Bottom of the lowest band, from local energies, in a hexagonal lattice with space group P3̄1m

A particle in the infinite continuum has H = −∇² + V, where

V = −0.3 C₁ − 0.1 C₂
C₁ = cos x + cos y + cos(x − y)
C₂ = cos(2x − y + z) + cos(x − 2y − z) + cos(x + y − z)

The coordinates are the phases bᵢ·r of the cell's reciprocal basis, so ∇² = ∂x² + ∂x∂y + ∂y² + 1.5∂z², with energies in units of ħ²b₁²/2m. Reciprocal vectors G = (h, j, l) have integer entries, and |G|² = h² + hj + j² + 1.5l². Bound the least energy E₀, which is measured from V's mean.

Bounds are rounded outwards (lower ones down, upper ones up). Percentages come from the printed numbers.

Term by term, V ≥ v = −(0.3×3 + 0.1×3) = −1.2. To improve on E₀ ≥ −1.2, write H = (∇ + ∇S)†·(∇ + ∇S) + ε, with S real and periodic. Here ε = V + ∇²S − |∇S|² is the local energy of exp(−S). The first term is nonnegative and annihilates exp(−S), so min ε ≤ E₀ ≤ max ε (Barta).

Build S from C₁ and C₂. Each symmetrized wave C below has −∇²C = tC, so its coefficient in ∇Cᵢ·∇Cⱼ is that in CᵢCⱼ times (tᵢ + tⱼ − t)/2.

wave | t | size at most
C₁ | 1 | 3
C₂ | 4.5 | 3
C₃ = [cos x + cos y + cos(x − y)] cos z | 2.5 | 3
C₄ = cos(2x − y) + cos(x − 2y) + cos(x + y) | 3 | 3
C₅ = cos 2x + cos 2y + cos(2x − 2y) | 4 | 3
C₆ = [cos 2x + cos 2y + cos(2x − 2y)] cos z | 5.5 | 3
C₇ = cos(3x − 2y + z) + cos(3x − y + z) + cos(2x − 3y − z) + cos(2x + y − z) + cos(x − 3y − z) + cos(x + 2y − z) | 8.5 | 6
C₈ = cos 3x + cos 3y + cos(3x − 3y) | 9 | 3
C₉ = cos(2x − y − 2z) + cos(x − 2y + 2z) + cos(x + y + 2z) | 9 | 3
C₁₀ = cos(4x − 2y + 2z) + cos(2x − 4y − 2z) + cos(2x + 2y − 2z) | 18 | 3

C₁² = 3/2 + C₁ + C₄ + (1/2) C₅, so |∇C₁|² = 3/2 + (1/2) C₁ − (1/2) C₄ − (1/2) C₅
C₁C₂ = C₃ + C₆ + (1/2) C₇, so ∇C₁·∇C₂ = (3/2) C₃ − (3/4) C₇
C₂² = 3/2 + C₈ + C₉ + (1/2) C₁₀, so |∇C₂|² = 27/4 − (9/4) C₁₀

For S = s₁C₁ + s₂C₂, ε has mean −1.5 s₁² − 6.75 s₂², and its terms include C₁ times −0.3 − s₁ − 0.5 s₁² and C₂ times −0.1 − 4.5 s₂.

The coefficients −0.3 and −1/45 would make ∇²S cancel V. Tuned for a term-by-term estimate, S = −0.22 C₁ − 0.022 C₂ gives
ε = −0.075867 − 0.1042 C₁ − 0.001 C₂ − 0.01452 C₃ + 0.0242 C₄ + 0.0242 C₅ + 0.00726 C₇ + 0.001089 C₁₀.
The waves add up to at most 0.5512 in size, so E₀ ≥ −0.628.

Tuned for the true minimum, S = −0.27 C₁ − 0.016 C₂ gives
ε = −0.111078 − 0.06645 C₁ − 0.028 C₂ − 0.01296 C₃ + 0.03645 C₄ + 0.03645 C₅ + 0.00648 C₇ + 0.000576 C₁₀.
At (0, π/2, π/2), ε ≈ −0.280, and subdivision proves −0.283 ≤ ε ≤ 0.13 everywhere.

Since min ε is concave in S, it can be maximized numerically, and then proved by subdivision. The listed waves join S in order of their terms' sizes in the last ε above. The shortfall is measured from the upper end of −0.166904 ≤ E₀ ≤ −0.166903, which Ritz's method and a Schur complement give in 617 fully symmetric functions (the ground state is positive, so it has that symmetry).

waves in S | rounded coefficients of C₁, C₂ | E₀ ≥ | relative shortfall | time
C₁ and C₂ | −0.27, −0.016 | −0.283 | 70% | 0.2 s
+ C₄, C₅ | −0.31, −0.021 | −0.224 | 34% | 0.3 s
+ C₃, C₇, C₁₀ | −0.30, −0.020 | −0.201 | 20% | 1.5 s
+ C₆, C₈, C₉ | −0.30, −0.021 | −0.190 | 14% | 0.6 s
+ 10 more from the previous row's ε | −0.32, −0.021 | −0.1704 | 2.1% | 0.8 s
+ 20 more from the previous row's ε | −0.33, −0.021 | −0.16734 | 0.26% | 1.6 s

Add one wave to C₁ and C₂ and optimize again, for six of the eight others. C₃ with a rounded coefficient of −0.013 gives E₀ ≥ −0.260 (removing 20% of the shortfall), C₄ with 0.019 gives −0.246 (32%), C₅ with 0.014 gives −0.245 (33%), C₆ with 0.0022 gives −0.277 (5.2%) and C₇ with 0.0016 gives −0.276 (6.0%). C₁₀ removes little or nothing.

Second-order perturbation theory gives −0.3²×(3/2)/1 − 0.1²×(3/2)/4.5 ≈ −0.1383, which is provably too high, by about 17% of |E₀|.